Two spin-½ fermions on a ring with a lattice of two wells

Two spin-½ fermions (ħ = m = 1) move in the continuum on a ring of circumference 6, with −3 ≤ x ≤ 3, in the potential v(x) = −2 cos(πx/1.5). They have the softened dipolar repulsion w(r) = 2/(r² + 1)^(3/2) along the chord r = (6/π)|sin(πΔx/6)|. E is the lowest singlet without flux. What does a flux Φ of half a quantum do?

Bounds, including those on w and one-particle levels, are rounded outwards (lower ones down, upper ones up). Gaps come from the printed numbers.

The lowest one-particle levels are:
Φ | orbital | free wavenumber | energy to first order in v | certified at least
0 | 1 | 0 | 0 + 0 | −0.714
0 | 2, 3 | ±(1/3)π | 0.548 + 0 ± 1.000 | −0.634, 1.269
½ | 1, 2 | ±(1/6)π | 0.137 + 0 ± 0 | −0.676, −0.676
Dropping w gives E ≥ −2 × 0.714 = −1.428, and w ≥ w(6/π) ≥ 0.199 raises that to −1.229.

A preliminary trial state gives E ≤ −1.11. Bazley's inequality w ≥ P[P(w + c)⁻¹P]⁻¹P − c holds for any projection P and shift c > 0. If P keeps the orbital products with energy under the cutoff −1.11 + c, all others stay at or above −1.11, and a finite matrix gives the bound. For the orbitals (1,1) alone, ⟨w⟩ ≈ 0.818 would become 1/0.4665 − 1.5 ≈ 0.644 at c = 1.5. The cutoff 0.39 keeps (1,1), (1,2) and (2,2), where 1/(w + 1.5) ≈ [[0.466, 0, −0.112], [0, 0.353, 0], [−0.112, 0, 0.463]]. From unrounded entries and orbital energies, H becomes [[−0.6526, 0, 0.5495], [0, −0.0142, 0], [0.5495, 0, −0.4729]], which gives −1.120. The final trial state's main configurations in the first eight orbitals have these uncertified weights.
orbitals | energy | in that matrix's lowest state | in the final trial state
(1,1) | −2 × 0.714 = −1.428 | 0.5807 | 0.5793
(2,2) | −2 × 0.634 = −1.268 | 0.4193 | 0.4204
(3,3) | 2 × 1.269 = 2.538 | left out | 0.0002
all others | – | under 0.0005 | 0.0001

Rayleigh–Ritz gives upper bounds, and gaps are relative to w's effect, 0.310.
c | cutoff | states | lower | upper | gap | time
1.5 | 0.39 | 3 | −1.1196 | −1.1165 | 1.0% | 20 ms
5 | 3.89 | 11 | −1.11811 | −1.11798 | 0.042% | 20 ms
10 | 8.89 | 29 | −1.1180885 | −1.1180838 | 0.0015% | 20 ms
At the fixed cutoff 3.89, c = 0.25 gives −1.118652, c = 2.5 gives −1.118189, c = 5 gives −1.118104 and c = 5.5 gives only the omitted states' 3.89 − 5.5 = −1.61. Altogether −1.1180885 ≤ E ≤ −1.1180838.

The same method encloses the other states.
state | bound without w | main orbitals and weight | lower | upper | minus E
lowest triplet at Φ = 0 | −1.348 | (1,2), over 99% | −1.1111388 | −1.1111368 | [0.0069450, 0.0069517]
lowest singlet at Φ = ½ | −1.352 | degenerate | −1.1128577 | −1.1128572 | [0.0052261, 0.0052313]
lowest triplet at Φ = ½ | −1.352 | degenerate | −1.1143237 | −1.1143208 | [0.0037601, 0.0037677]
The flux raises the ground state by between 0.0037601 and 0.0037677. The ground state is a singlet at Φ = 0 and a triplet at Φ = ½.

Other repulsions give:
w | ground state at Φ = 0 | at Φ = ½ | shift
0.2/(r² + 1)^(3/2) | singlet [−1.36552, −1.36551] | triplet [−1.32772, −1.32771] | [0.03779, 0.03781]
0.5/(r² + 1)^(3/2) | singlet [−1.31027, −1.31026] | triplet [−1.29197, −1.29196] | [0.01829, 0.01831]
1/(r² + 1)^(3/2) | singlet [−1.24144, −1.24143] | triplet [−1.23257, −1.23256] | [0.00886, 0.00888]
3/(r² + 1)^(3/2) | singlet [−0.99884, −0.99883] | triplet [−0.99675, −0.99674] | [0.00208, 0.00210]